Rydberg blockade on a king's graph with vacancies (17 atoms), at detuning Δ = 0

17 atoms sit on a square grid of spacing 1 (dots are empty):
  1  2  3  4  5
  6  7  8  .  9
 10 11 12  . 13
 14  . 15 16 17
A radius of 1.6 blockades 35 pairs. No such pair may be doubly excited. In units of half the Rabi frequency, H = −Σ σˣᵢ − Δk on the allowed configurations, where k counts excited atoms and Δ = 0. Bound the lowest energy E₀.

Bounds, including those on Hψ/ψ, ⟨k⟩ and the cliques' levels, are rounded outwards (lower ones down, upper ones up). Widths come from the printed bounds.

Keeping the blockade only inside the cliques {1,6}, {2,3,7,8}, {4,5,9}, {10,14}, {11,12,15}, {13,16,17} enlarges the space, which can only lower the energy. Each clique is then a superatom whose drive grows as √size, with lowest level −√4 = −2, −√3 > −1.733 and −√2 > −1.415, so E₀ ≥ −2 − 3×1.733 − 2×1.415 = −10.029.

Off-diagonal elements are ≤ 0, so E₀ ≥ min Hψ/ψ for any ψ > 0 (Barta). The N(k) configurations with k excitations leave at most F(k) atoms free to be excited. Take ψ = 0.6ᵏ. Then Hψ/ψ (last column) is lowest for an excited set that leaves the most free:
k | N | such a set | its free atoms | F | −k/0.6 − 0.6F ≥
0 | 1 | {} | {1…17} | 17 | −10.2
1 | 17 | {5} | {1,2,3,6,7,8,10…17} | 14 | −10.07
2 | 101 | {5,13} | {1,2,3,6,7,8,10,11,12,14,15} | 11 | −9.94
3 | 266 | {14,15,17} | {1…9} | 9 | −10.4
4 | 320 | {5,13,14,15} | {1,2,3,6,7,8} | 6 | −10.27
5 | 162 | {1,3,5,10,12} | {13,17} | 2 | −9.54
6 | 27 | {1,3,5,10,12,13} | {} | 0 | −10
So this ψ gives E₀ ≥ −10.40. From above, ψ = 0.55ᵏ weights the rows by N×0.3025ᵏ ≈ 1, 5.14, 9.24, 7.36, 2.68, 0.410, 0.0207. The unrounded weights give ⟨k⟩ ≥ 2.266, so E₀ ≤ −(2/0.55)⟨k⟩ ≤ −8.24.

Now let ψ be any function of k. Barta gives E₀ ≥ −10.14 if every ratio r(k) = ψ(k+1)/ψ(k) has F(k)r(k) ≤ 10.14 − k/r(k−1). Rounding each down:
  r(0) = 10.14/17 → 0.5964
  r(1) = (10.14 − 1/0.5964)/14 → 0.6045
  r(2) = (10.14 − 2/0.6045)/11 → 0.621
  r(3) = (10.14 − 3/0.621)/9 → 0.5898
  r(4) = (10.14 − 4/0.5898)/6 → 0.5596
  r(5) = (10.14 − 5/0.5596)/2 → 0.6025
and finally 10.14 − 6/0.6025 ≈ 0.18 ≥ 0. This is a tridiagonal eigenproblem with squared off-diagonals (k+1)F(k) = 17, 28, 33, 36, 30, 12. Rayleigh's upper bound replaces F(k) by its mean (k+1)N(k+1)/N(k), giving 17, 2²×101/17 ≈ 23.8, 3²×266/101 ≈ 23.7, 4²×320/266 ≈ 19.2, 5²×162/320 ≈ 12.7, 6²×27/162 ≈ 6.00.

Barta's and Rayleigh's bounds, each optimized separately, with parameters counted after symmetry and widths relative to the 8.5355 that driving provably gains:
  ψ(k), from the two tridiagonal eigenvalues (6 parameters): [−10.1375, −8.2648], 22%
  a factor per excited atom (17 parameters, 0.1 s): [−9.5652, −8.5119], 12%
  × a function of k (22 parameters, 0.1 s): [−9.1745, −8.5169], 7.7%
  × a factor per free atom (35 parameters, 0.2 s): [−8.6567, −8.5342], 1.4%
  × pair factors at distance 2 in the blockade graph (69 parameters, 1 s): [−8.6097, −8.5347], 0.88%
  eigenvector (all 894 configurations): [−8.5356, −8.5355]

Elsewhere ψ(k) gives [−3.67, −3.41] at Δ = −4, [−17.60, −15.06] at Δ = 2 and [−120.61, −120.30] at Δ = 20. For large Δ the ends approach −6Δ − 12/Δ and −6Δ − 6.00/Δ.